A conformal image of the disc, of degree 13 and with twofold symmetry

The region is the image of |z| < 1 under f = z + z³/9 + z⁵/15 + z⁷/21 + z⁹/27 + z¹¹/33 + z¹³/39. Bound the lowest eigenvalue λ of the continuum −∇² with a hard wall.

Bounds are rounded outwards (lower ones down, upper ones up). Gaps and percentages come from the printed bounds.

Here f′ = 1 + z²/3 + z⁴/3 + z⁶/3 + z⁸/3 + z¹⁰/3 + z¹²/3. As (1 − z²)f′ = 1 − 2z²/3 − z¹⁴/3 has a positive real part, f is close-to-convex and so one-to-one (Kaplan). Pulled back to the disc, with z = r exp(iθ), the problem is −∇²ψ = λ|f′|²ψ. The area is π(1 + 1/27 + 1/45 + 1/63 + 1/81 + 1/99 + 1/117) ≤ 1.10613π, so with j = 2.4048255…, Faber–Krahn gives λ ≥ j²/1.10613 ≥ 5.228. The trial state 1 − r² gives λ ≤ 1/(1/6 + 1/540 + 1/1890 + 1/4536 + 1/8910 + 1/15444 + 1/24570) ≤ 5.901. The torsion function solves −∇²w₁ = |f′|² term by term:

source | term of w₁ | ∫source×w₁/π
1 | (1 − r²)/4 | 0.12941
r⁴/9 | (1 − r⁶)/324 | 0.00243
r⁸/9 | (1 − r¹⁰)/900 | 0.00098
r¹²/9 | (1 − r¹⁴)/1764 | 0.00053
r¹⁶/9 | (1 − r¹⁸)/2916 | 0.00033
r²⁰/9 | (1 − r²²)/4356 | 0.00023
r²⁴/9 | (1 − r²⁶)/6084 | 0.00016
2r²/3 × cos 2θ | (r² − r⁴)/18 × cos 2θ | 0.00201
2r⁶/9 × cos 2θ | (r² − r⁸)/270 × cos 2θ | 0.00028
2r¹⁰/9 × cos 2θ | (r² − r¹²)/630 × cos 2θ | 0.00015
2r¹⁴/9 × cos 2θ | (r² − r¹⁶)/1134 × cos 2θ | 0.00010
2r¹⁸/9 × cos 2θ | (r² − r²⁰)/1782 × cos 2θ | 0.00007
2r²²/9 × cos 2θ | (r² − r²⁴)/2574 × cos 2θ | 0.00005
2r⁴/3 × cos 4θ | (r⁴ − r⁶)/30 × cos 4θ | 0.00053
2r⁸/9 × cos 4θ | (r⁴ − r¹⁰)/378 × cos 4θ | 0.00010
2r¹²/9 × cos 4θ | (r⁴ − r¹⁴)/810 × cos 4θ | 0.00006
2r¹⁶/9 × cos 4θ | (r⁴ − r¹⁸)/1386 × cos 4θ | 0.00004
2r²⁰/9 × cos 4θ | (r⁴ − r²²)/2106 × cos 4θ | 0.00003
2r⁶/3 × cos 6θ | (r⁶ − r⁸)/42 × cos 6θ | 0.00021
2r¹⁰/9 × cos 6θ | (r⁶ − r¹²)/486 × cos 6θ | 0.00004
2r¹⁴/9 × cos 6θ | (r⁶ − r¹⁶)/990 × cos 6θ | 0.00003
2r¹⁸/9 × cos 6θ | (r⁶ − r²⁰)/1638 × cos 6θ | 0.00002
2r⁸/3 × cos 8θ | (r⁸ − r¹⁰)/54 × cos 8θ | 0.00010
2r¹²/9 × cos 8θ | (r⁸ − r¹⁴)/594 × cos 8θ | 0.00002
2r¹⁶/9 × cos 8θ | (r⁸ − r¹⁸)/1170 × cos 8θ | 0.00002
2r¹⁰/3 × cos 10θ | (r¹⁰ − r¹²)/66 × cos 10θ | 0.00005
2r¹⁴/9 × cos 10θ | (r¹⁰ − r¹⁶)/702 × cos 10θ | 0.00001
2r¹²/3 × cos 12θ | (r¹² − r¹⁴)/78 × cos 12θ | 0.00002

The last column adds up to m₁ ≤ 0.13801. The disc with the same torsional rigidity πm₁ has a lower level (Kohler-Jobin), so λ ≥ j²/√(8m₁) ≥ 5.5038. Iterate −∇²wₙ₊₁ = |f′|²wₙ exactly, with mₙ = ∫|f′|²wₙ/π and m₀ = area/π. Then wₙ has the energy m₂ₙ₋₁/m₂ₙ, an upper bound, and the variance m₂ₙ₋₂/m₂ₙ − (m₂ₙ₋₁/m₂ₙ)². From below, Payne–Rayner's (∫ψ)² ≥ (4π/λ)∫ψ² gives λ²ⁿ⁺¹ ≥ 4/m₂ₙ, and Temple can use λ₂ ≥ 10.4, twice Faber–Krahn's bound (Krahn–Szegő).

n | m₂ₙ₋₁ | m₂ₙ | variance | Payne–Rayner | Temple | upper | Temple's gap/upper | time so far
1 | 0.138010 | 0.0233000 | 12.39 | 5.5577 | 3.155 | 5.924 | 47% | 8 ms
2 | 0.00407681 | 0.000718058 | 0.214 | 5.6128 | 5.632 | 5.678 | 0.81% | 60 ms
3 | 0.000126654 | 2.23472×10⁻⁵ | 0.011 | 5.6286 | 5.6652 | 5.6676 | 0.042% | 0.2 s

The best mixtures of the first two, three and four iterates put λ in [5.646, 5.670], [5.66675, 5.66696] and [5.666930, 5.666932]. Against the last upper bound, Faber–Krahn is 7.7% too low, and Kohler-Jobin 2.9%.